Ising model on the fluorite lattice, with J₁, J₂, J₃′ and h

The infinite fluorite lattice has sites (0,0,0) of type A and (1,1,−1), (1,1,1) of type B, repeated with periods (2,2,0), (2,0,2) and (0,2,2), with metric R² = x² + y² + z². Each site has a spin σ = ±1, and H = Σ J σᵢσⱼ − Σ h σᵢ, counting each pair once, with couplings labelled by symmetry class.

class | R² | example | pairs per site
1 | 3 | (0,0,0) to (1,1,1), A–B | 8/3
2 | 4 | (−1,1,1) to (1,1,1), B–B | 2
3′ | 8 | (0,0,0) to (2,2,0), A–A | 2

Bound the ground-state energy per site, E₀, for (J₁, J₂, J₃′, h) = (4, 3, 1, 9), (2, 1, 1, 7), (4, 3, −1, 3) and (8, 5, 1, 2).

With spatial averages M = ⟨σ⟩ and C = ⟨σᵢσⱼ⟩, the energy per site is E = (8/3)J₁C₁ + 2J₂C₂ + 2J₃′C₃′ − (1/3)hM_A − (2/3)hM_B. An inequality that holds in every state of a small cluster can be averaged over all the cluster's symmetry images. That makes it a linear constraint on these moments in any configuration, periodic or not. Below, a, b, c, … are the values on a cluster's sites, in order, and brackets give the classes of their pairs. Each step adds a constraint that the last optimum violates, and minimizes E again. The steps were picked from a wider search, with the final certificate known.

For (4, 3, 1, 9), E = −3M_A − 6M_B + (32/3)C₁ + 6C₂ + 2C₃′. Term by term, E ≥ −83/3 at the moments (M_A, M_B, C₁, C₂, C₃′) = (1, 1, −1, −1, −1).
On the pair a (−1,1,1), b (1,1,1) [types BB; in class 2], L₁ = ⟨(1−a)(1−b)⟩ = 1 − 2M_B + C₂ ≥ 0. It was −2 at the last optimum; now linear programming gives E ≥ −65/3 at (1, 0, −1, −1, −1).
On (0,0,0), (2,2,0) [types AA; in class 3′], L₂ = ⟨(1−a)(1−b)⟩ = 1 − 2M_A + C₃′ ≥ 0. It was −2; now E ≥ −56/3 at (0, 0, −1, −1, −1).
On the triangle a (0,0,0), b (−1,1,1), c (1,1,1) [types ABB; ab, ac in class 1; bc in 2], ⟨(a+b+c)²⟩ = 3 + 4C₁ + 2C₂ ≥ 1, as the sum is odd, so L₃ = 1 + 2C₁ + C₂ ≥ 0. It was −2; now E ≥ −38/3 at (0, 1, −1, 1, −1).
On (0,0,0), (1,1,1) [types AB; in class 1], L₄ = ⟨(1−a)(1−b)⟩ = 1 − M_A − M_B + C₁ ≥ 0. It was −1; now E ≥ −31/3 at (0, 1/2, −1/2, 0, −1).
On (0,0,0), (2,2,0), (2,0,2) [types AAA; all pairs in class 3′], (a+b+c)² ≥ 1 gives L₅ = 1 + 3C₃′ ≥ 0. It was −2; now E ≥ −83/9 at (1/3, 1/3, −1/3, −1/3, −1/3).
On the rhombus a (1,1,−1), b (0,0,0), c (2,2,0), d (1,1,1) [types BAAB; ab, ac, bd, cd in 1; ad in 2; bc in 3′], ⟨(a+b+c+d−1)²⟩ = 5 − 4M_A − 4M_B + 8C₁ + 2C₂ + 2C₃′ ≥ 1, so L₆ = 2 − 2M_A − 2M_B + 4C₁ + C₂ + C₃′ ≥ 0. It was −4/3; now E ≥ −23/3 at (1/3, 0, 0, −1, −1/3).
On the regular tetrahedron a (0,0,0), b (2,2,0), c (2,0,2), d (0,2,2) [types AAAA; all pairs in class 3′], ⟨(a+b+c+d−1)²⟩ = 5 − 8M_A + 12C₃′ ≥ 1, so L₇ = 1 − 2M_A + 3C₃′ ≥ 0. It was −2/3; now E ≥ −15/2 at (1/2, 0, 0, −1, 0).
The certificate is E + 15/2 = (7/4)L₁ + (17/6)L₃ + (5/4)L₆ + (1/4)L₇ + (1/6)(1 + C₂), in which no term is negative. From above, a search of periodic cells suggests σ = −1 only at (0,0,0), (3,1,1), (1,3,1), (1,1,3), (3,3,3), with periods (4,0,0), (0,4,0), (0,0,4) (12-site cell). Per cell 16 of 32, 24 of 24 and 12 of 24 pairs are antiparallel, which matches the optimum, so E₀ = −15/2.
Relative to the ordering energy (a uniformly random configuration’s energy minus this one’s), 15/2, the gap went 269%, 189%, 149%, 69%, 38%, 23%, 2.2%, 0, and dropping one constraint reopens it to 42% (L₁), 56% (L₃), 20% (L₆) or 2.2% (L₇). For general couplings the multipliers are (12J₃′ + h)/12 on L₁, (8J₁ + 12J₃′ − 3h)/6 on L₃, (h − 4J₃′)/4 on L₆, (12J₃′ − h)/12 on L₇ and (12J₂ + h − 8J₁ − 12J₃′)/6 on (1 + C₂). Varying J₃′ alone, the proof holds for 3/4 ≤ J₃′ ≤ 13/12. Below 3/4 the structure is beaten by σ = −1 only where x + y + z ≡ 3 mod 4 (3-site cell), with moments (1, 0, 0, −1, 1).

For (2, 1, 1, 7), E = −(7/3)M_A − (14/3)M_B + (16/3)C₁ + 2C₂ + 2C₃′. With L₁ to L₇, E ≥ −41/9 at (−1, 1, −2/3, 1, −1/3).
On (0,0,0), (2,2,0), (1,1,1) [types AAB; ac, bc in 1; ab in 3′], (a+b+c)² ≥ 1 gives L₈ = 1 + 2C₁ + C₃′ ≥ 0. It was −2/3; now E ≥ −13/3 at (−1/3, 1, −1/3, 1, −1/3).
On the sites of L₇, ⟨(a+b+c+d+1)²⟩ = 5 + 8M_A + 12C₃′ ≥ 1, so L₉ = 1 + 2M_A + 3C₃′ ≥ 0. It was −2/3; now E ≥ −25/6 at (−1/2, 1, −1/2, 1, 0).
The certificate is E + 25/6 = (3/4)L₁ + (1/3)L₄ + (5/4)L₆ + (1/4)L₉ + (1/3)(1 − M_B). Take σ = −1 only at (0,0,0), (2,2,0), (0,2,2), with periods (4,0,0), (0,4,0), (0,0,4) (12-site cell). Per cell 24 of 32, 0 of 24 and 12 of 24 pairs are antiparallel, which matches the optimum, so E₀ = −25/6.
Relative to the ordering energy, 25/6, the gap went 9.3%, 4.0%, 0, and dropping one constraint reopens it to 33% (L₁), 1.3% (L₄), 26% (L₆) or 4.0% (L₉). The simpler choice of σ = −1 on type A and σ = +1 on type B has moments (−1, 1, −1, 1, 1), so the certificate's nonzero term is L₉ = 2, and it lies (1/4)·2 = 1/2 above the lower bound.

For (4, 3, −1, 3), E = −M_A − 2M_B + (32/3)C₁ + 6C₂ − 2C₃′. With L₁ to L₉, E ≥ −9 at (1, 0, 0, −1, 1).
The certificate is E + 9 = (5/6)L₁ + (31/6)L₃ + (1/3)L₄ + (2/3)(1 − M_A) + 2(1 − C₃′). Take σ = −1 only where x + y + z ≡ 3 mod 4 (3-site cell). Per cell 4 of 8, 6 of 6 and 0 of 6 pairs are antiparallel, which matches the optimum, so E₀ = −9.
Relative to the ordering energy, 9, dropping one constraint reopens the gap to 11% (L₁) or 96% (L₃). Dropping just L₄ costs nothing. As C₂ = −1 + (1/2)L₁ + (1/2)L₃ − L₄ + (1 − M_A), and C₂ ≥ −1 always, any configuration within ε of E₀ has −1 ≤ C₂ ≤ −1 + (3/2)ε.

For (8, 5, 1, 2), E = −(2/3)M_A − (4/3)M_B + (64/3)C₁ + 10C₂ + 2C₃′. With L₁ to L₉, E ≥ −100/9 at (0, 1/6, −1/6, −2/3, −1/3).
On a (1,−1,−1), b (3,1,−1), c (2,−2,0), d (0,0,0), e (4,0,0), f (2,2,0), g (1,−1,1), k (3,−1,1), l (1,1,1), m (3,1,1), o (2,0,2) [types BBAAAABBBBA], add these lines, whose means follow the arrows:
  −(a + b + g + m) → −4M_B
  2(cg + dg + em + fm + go + ko + lo + mo) + ac + ad + be + bf + ck + dl + ek + fl → 24C₁
  2(gk + gl + km + lm) + ag + bm → 10C₂
  cd + co + do + ef + eo + fo → 6C₃′
  2kl − 2ab → 0, in a further class 3, with R² = 8
  cl + dk + el + fk − (ae + af + bc + bd) → 0, in a further class 4, with R² = 11
Over 2¹¹ states the least sum is −12, so L₁₀ = 6 − 2M_B + 12C₁ + 5C₂ + 3C₃′ ≥ 0. It was −2/3; now E ≥ −54/5 at (1/5, 1/10, −1/10, −4/5, −1/5).
On a (1,1,−1), b (0,0,0), c (2,2,0), d (1,−1,1), e (−1,1,1), f (1,1,1), g (3,1,1), k (1,3,1), l (2,0,2), m (0,2,2), o (1,1,3) [types BAABBBBBAAB], add:
  −2(b + c + l + m) → −8M_A
  −(a + d + e + g + k + o) − 4f → −10M_B
  2(bf + cf + fl + fm) + ab + ac + bd + be + cg + ck + dl + em + gl + km + lo + mo → 20C₁
  af + df + ef + fg + fk + fo → 6C₂
  bc + bl + bm + cl + cm + lm → 6C₃′
Over 2¹¹ states the least sum is −10, so L₁₁ = 5 − 4M_A − 5M_B + 10C₁ + 3C₂ + 3C₃′ ≥ 0. It was −3/10, but (1/5, −1/5, −2/5, −1/5, −1/5) still reaches −54/5.
On a (−1,−1,−1), b (1,−1,−1), c (−1,1,−1), d (1,1,−1), e (−2,−2,0), f (2,−2,0), g (0,0,0), k (−2,2,0), l (2,2,0), m (−1,−1,1), o (1,−1,1), p (−1,1,1), r (1,1,1), s (0,−2,2), t (−2,0,2), u (2,0,2), v (0,2,2) [types BBBBAAAAABBBBAAAA], add:
  −3(e + f + k + l) − 6(s + t + u + v) − 12g → −48M_A
  −(a + b + c + d) − 6(m + o + p + r) → −28M_B
  8(gm + go + gp + gr) + 6(em + fo + kp + lr + ms + mt + os + ou + pt + pv + ru + rv) + 4(ae + bf + ck + dl) + 3(ag + bg + cg + dg) → 132C₁
  6(am + bo + cp + dr) + 4(mo + mp + or + pr) + ab + ac + bd + cd → 44C₂
  6(gs + gt + gu + gv) + 3(eg + es + et + fg + fs + fu + gk + gl + kt + kv + lu + lv + st + su + tv + uv) → 72C₃′
  as + at + bs + bu + ct + cv + du + dv − (af + ak + be + bl + ce + cl + df + dk) → 0, in class 4
Over 2¹⁷ states the least sum is −68, so L₁₂ = 17 − 12M_A − 7M_B + 33C₁ + 11C₂ + 18C₃′ ≥ 0. It was −3; now E ≥ −75/7 at (1/14, 1/7, −1/7, −5/7, −1/7).
The certificate is E + 75/7 = (1/36)L₁ + (629/84)L₃ + (8/21)L₁₀ + (1/21)L₁₁ + (5/126)L₁₂. Take σ = −1 only at (0,0,0), (1,3,1), (1,1,3), with periods (2,0,2), (2,0,−2), (0,4,0) (6-site cell). Per cell 8 of 16, 12 of 12 and 8 of 12 pairs are antiparallel, and the moments are (0, 0, 0, −1, −1/3), so −75/7 ≤ E₀ ≤ −32/3. The gap, (1/21)·1 = 1/21, comes from L₁₁ = 1. The search did not close it.
Relative to the ordering energy, 32/3, the gap went 4.2%, 1.3%, 1.3%, 0.45%, and dropping one constraint widens it to 0.56% (L₁), 69% (L₃), 2.7% (L₁₀), 0.57% (L₁₁) or 1.3% (L₁₂). The simpler choice of σ = −1 on type A and σ = +1 on type B has moments (−1, 1, −1, 1, 1), so the certificate's nonzero term is L₁₂ = 18, and it lies (5/126)·18 = 5/7 above the lower bound.

The searches whose results were kept took 2 s.